Sharing the kinetic energy among the terms of the potential 2r^(3/2) + 0.5r² + r⁴

In the continuum in three dimensions, H = −∇² + V(r) (ħ = 1, mass ½), with V(r) = 2r^(3/2) + 0.5r² + r⁴. Bound the lowest level E for ℓ = 0, ℓ = 2 and ℓ = 4 by splitting H into three one-term problems. Errors, in brackets, are relative to the kinetic energy.

Bounds are rounded outwards (lower ones down, upper ones up), and the scaled levels ε are rounded down. Errors come from the printed numbers.

Give each term a share x of T = −∇². The lowest level of a sum is at least the sum of the lowest levels, which by scaling are 2^(4/7) x^(3/7) ε for 2r^(3/2), √0.5 √x ε for 0.5r² and x^(2/3) ε for r⁴. Each ε is the level for coefficients of unit size. It depends on λ, where the centrifugal term is (λ² − ¼)/r². For r², ε = 2 + 2λ. Validated node counts bound ε from below in the other cases. The best shares make ⟨T⟩ equal in the pieces' own ground states. Next, λ²/r² can have its own shares y, so that a piece's kinetic part is proportional to x(−d²/dr² − 1/(4r²)) + yλ²/r², and its own λ is λ√(y/x). The best y make the pieces agree on ⟨1/r²⟩ too. Moments are uncertified, as is a piece's slack, which is its energy in the true state minus its lowest level. Errors are measured from the middle of the true level's interval.

For ℓ = 0, λ = 0.5, and the true level has 5.80994 < E < 5.80995, ⟨T⟩ ≈ 3.14 and ⟨1/r²⟩ ≈ 4.02. With ε = 2.70809, 3 and 3.79967, equal shares give 2.513 + 1.225 + 1.827, or E ≥ 5.56 (8.0%), and ⟨T⟩ ≈ 3.23, 1.84 and 3.65. Shares 0.353, 0.115 and 0.532 give 2.5755 + 0.7194 + 2.4947, or E ≥ 5.789 (0.67%), with ⟨T⟩ ≈ 3.13, 3.13 and 3.13, and ⟨1/r²⟩ ≈ 4.32, 4.17 and 3.77. With both kinds of share:
term | x | y | own λ | ε | level | ⟨1/r²⟩ | share of slack
2r^(3/2) | 0.33 | 0.407 | 0.55528 | 2.79654 | 2.5840 | 4.02 | 55%
0.5r² | 0.11 | 0.124 | 0.53087 | 3.06173 | 0.7180 | 4.02 | 7%
r⁴ | 0.56 | 0.469 | 0.45758 | 3.67046 | 2.4937 | 4.02 | 38%
This sums to E ≥ 5.795 (0.48%), so y removes 29% of the error. The radial function exp(−½(r/b)²) has ⟨H⟩ ≈ 1.5/b² + 2.55691b^(3/2) + 0.75b² + 3.75b⁴. At b = 0.69 that is 3.1506 + 1.4655 + 0.3571 + 0.8500, so E ≤ 5.824 (0.45%). The radial function exp(−½(r/b)^2.2) has ⟨H⟩ ≈ 1.75163/b² + 2.29268b^(3/2) + 0.645052b² + 2.67513b⁴. At b = 0.747 that is 3.13907 + 1.48021 + 0.35994 + 0.83297, so E ≤ 5.8122 (0.072%).

For ℓ = 2, λ = 2.5, and the true level has 14.41155 < E < 14.41156, ⟨T⟩ ≈ 8.26 and ⟨1/r²⟩ ≈ 0.914. With ε = 5.70515, 7 and 10.8424, equal shares give 5.294 + 2.858 + 5.212, or E ≥ 13.36 (13%), and ⟨T⟩ ≈ 6.81, 4.29 and 10.4. Shares 0.238, 0.0899 and 0.6721 give 4.5825 + 1.4841 + 8.3192, or E ≥ 14.385 (0.32%), with ⟨T⟩ ≈ 8.25, 8.25 and 8.25, and ⟨1/r²⟩ ≈ 0.959, 0.943 and 0.894. With both kinds of share:
term | x | y | own λ | ε | level | ⟨1/r²⟩
2r^(3/2) | 0.19 | 0.261 | 2.9301 | 6.31132 | 4.60290 | 0.916
0.5r² | 0.077 | 0.0956 | 2.7856 | 7.57126 | 1.48559 | 0.915
r⁴ | 0.733 | 0.6434 | 2.3422 | 10.2286 | 8.31545 | 0.914
This sums to E ≥ 14.4039 (0.093%), so y removes 71% of the error. The radial function r² exp(−½(r/b)^2.3) has ⟨H⟩ ≈ 4.76036/b² + 3.984885b^(3/2) + 1.29282b² + 8.35043b⁴. At b = 0.759 that is 8.26335 + 2.63499 + 0.74477 + 2.77125, so E ≤ 14.4144 (0.034%).

For ℓ = 4, λ = 4.5, and the true level has 24.04050 < E < 24.04051, ⟨T⟩ ≈ 14.2 and ⟨1/r²⟩ ≈ 0.560. With ε = 8.45069, 11 and 19.3012, equal shares give 7.84 + 4.49 + 9.28, or E ≥ 21.6 (17%), and ⟨T⟩ ≈ 10.1, 6.74 and 18.6. Shares 0.183, 0.0749 and 0.7421 give 6.0648 + 2.1287 + 15.8207, or E ≥ 24.014 (0.19%), with ⟨T⟩ ≈ 14.2, 14.2 and 14.2, and ⟨1/r²⟩ ≈ 0.580, 0.574 and 0.554. With both kinds of share:
term | x | y | own λ | ε | level | ⟨1/r²⟩
2r^(3/2) | 0.13 | 0.196 | 5.5255 | 9.79933 | 6.07400 | 0.561
0.5r² | 0.061 | 0.0786 | 5.1081 | 12.2161 | 2.13345 | 0.560
r⁴ | 0.809 | 0.7254 | 4.2612 | 18.2306 | 15.82826 | 0.560
This sums to E ≥ 24.0357 (0.034%), so y removes 82% of the error. The radial function r⁴ exp(−½(r/b)^2.3) has ⟨H⟩ ≈ 7.8726477/b² + 5.42145b^(3/2) + 1.927389b² + 17.21232b⁴. At b = 0.744 that is 14.222467 + 3.479164 + 1.066879 + 5.273891, so E ≤ 24.0425 (0.014%).